A lower bound from overlapping impurity models for a C₁₁H₁₁ anion with one hexagon in the Hubbard model

The neutral parent is C₁₁H₁₁, with the SMILES [CH2]C1=CC(=C)C(=C)C(=C)C1=C. Its 11 carbons, numbered in that order, have one π orbital each, and the 11 bonds are 1–2–3–4–5, 6–7, 8–9, 10–11, 2–10, 4–6, 6–8 and 8–10. The Hamiltonian is H = −t Σ hᵢⱼ + U Σ nᵢ↑nᵢ↓, where hᵢⱼ = Σσ (c†ᵢσ cⱼσ + h.c.) hops along a bond. Here t = 1 and U = 3, so energies are in units of t.

We bound E₀, the lowest energy of this finite lattice model with 12 π electrons, by writing H as small impurity models plus free electrons.

Bounds are rounded outwards (lower ones down, upper ones up). Gaps and their percentages come from the printed numbers.

The Hückel levels are ±2.365, ±1.618, ±1.469, ±0.618, ±0.498 and 0, so 12 free electrons close a shell below a gap of 0.498. The best determinant found, with Sᶻ = 1, gives −3.994 and a Lanczos vector of spin 0 over 213,444 determinants gives E₀ ≤ −5.143. The difference, 1.149, serves as the correlation energy.

Let P be the spin-summed density matrix of free electrons at a temperature τ. For τ = 0.7, the best of seven tried for single atoms, the chemical potential is 0.23 and the occupations, each rounded from its full value, are 1.95, 1.87, 1.84, 1.54, 1.48, 1.16, 0.81, 0.73, 0.29, 0.24 and 0.09. In P, atom i is tied to just one other orbital, its bath fᵢ ∝ Σ Pᵢⱼcⱼ over j ≠ i. Since 3n↑n↓ = 1.5(n − 1)² + 1.5(n − 1), we take from H, for each atom, the two-orbital piece 1.5(nᵢ − 1)² − vΣσ(c†ᵢσfᵢσ + h.c.) + a(nᵢ − 1) + b(Σσ f†ᵢσfᵢσ − 1), with fᵢ normalized. What remains has no interaction, and the lowest energies of all the parts add up to a lower bound, although the fᵢ overlap. A piece's lowest energy is taken over all electron numbers. Below, fᵢ is row i of 100P, rounded and without its smallest entries, for the first of the equivalent atoms; v, a and b are tuned; and the slack is the piece's mean in the symmetry-averaged trial state less its bound.

atoms | fᵢ ∝ | v | a | b | energy ≥ | slack
1, 5 | 50c₂ − 6c₁₁ − 4c₄ − 4c₈ − 3c₃ − 3c₁₀ | 0.35 | −0.8 | −0.18 | −0.3073 | 0.110
2, 4 | 50c₁ + 46c₃ + 41c₁₀ − 7c₆ − 4c₅ − 4c₉ − 3c₁₁ | 0.77 | −0.67 | −0.36 | −0.9740 | 0.108
3 | 46c₂ + 46c₄ − 7c₈ − 4c₇ − 4c₁₁ − 3c₁ − 3c₅ | 0.46 | −0.87 | −0.28 | −0.4721 | 0.118
6, 10 | 51c₇ + 41c₄ + 41c₈ − 7c₂ − 4c₁₁ − 3c₅ − 3c₉ | 0.64 | −0.6 | −0.33 | −0.7417 | 0.127
7, 11 | 51c₆ − 6c₅ − 6c₉ − 4c₃ − 4c₁₀ − 3c₄ − 3c₈ | 0.38 | −0.77 | −0.21 | −0.3449 | 0.085
8 | 51c₉ + 41c₆ + 41c₁₀ − 7c₃ − 4c₁ − 4c₅ − 3c₇ − 3c₁₁ | 0.74 | −0.7 | −0.34 | −0.9241 | 0.144
9 | 51c₈ − 6c₇ − 6c₁₁ − 4c₂ − 4c₄ − 3c₆ − 3c₁₀ | 0.31 | −0.8 | −0.15 | −0.2541 | 0.103

The 11 pieces add up to at least −6.3861. H's one-body matrix less theirs has eigenvalues e = 0.295, 0.759, 0.852, 0.896, 0.898, 0.899, 0.900, 0.901, 1.302, 1.314 and 1.965, and the remainder is Σ e(n − 1) over those orbitals, plus (U/2)(12 − 11) = 1.5. With 12 electrons Σ e(n − 1) is at least −1.784, so E₀ ≥ 1.5 − 1.784 − 6.3861 = −6.6701. The 11 pieces' slacks add up to 1.225, which is 80% of the 1.5271 between this and the upper bound. The pieces take so much hopping that the gap at the Fermi level shrinks from 0.498 to almost nothing in the remainder.

With P unrounded, τ sets how far the baths reach. A piece can also be a bond with its baths (orthogonalized to it and each other), any one-body terms and tuned shares of U. Each bound is found and verified in about 0.1 s for atoms and 0.5 s for bonds, and gaps are shares of the correlation energy.

τ | neighbours' share of Σ Pᵢⱼ², i ≠ j | E₀ ≥ from 11 atoms | gap | E₀ ≥ from 11 bonds | gap
0.1 | 84% | −6.890 | 152% | −5.717 | 50%
0.2 | 89% | −6.834 | 147% | −5.723 | 50%
0.3 | 92% | −6.761 | 141% | −5.718 | 50%
0.5 | 96% | −6.669 | 133% | −5.706 | 49%
0.7 | 98% | −6.661 | 132% | −5.703 | 49%
1 | 99% | −6.702 | 136% | −5.722 | 50%
2 | 99.9% | −6.850 | 149% | −5.788 | 56%

At τ = 0.7, the 16 connected triples with their baths (up to six orbitals, 24 s) give E₀ ≥ −5.511, a gap of 32%. Without baths, the bounds and gaps are −10.138 (435%) for atoms, −8.110 (258%) for bonds, −7.105 (171%) for triples and −5.829 (60%) for connected sets of four. At best, −5.511 ≤ E₀ ≤ −5.143. At other U, the best of those temperatures give:

U | best determinant | E₀ ≤ | τ | E₀ ≥ from atoms | gap | τ | E₀ ≥ from bonds | gap
0.5 | −11.473 | −11.531 | 0.1 | −11.628 | 167% | 0.1 | −11.553 | 38%
1 | −9.814 | −10.044 | 0.1 | −10.371 | 142% | 0.1 | −10.121 | 33%
2 | −6.600 | −7.402 | 0.3 | −8.414 | 126% | 0.1 | −7.693 | 36%
4 | −1.862 | −3.185 | 1 | −5.035 | 140% | 1 | −3.923 | 56%
8 | 4.256 | 2.902 | 2 | 0.340 | 189% | 2 | 1.761 | 84%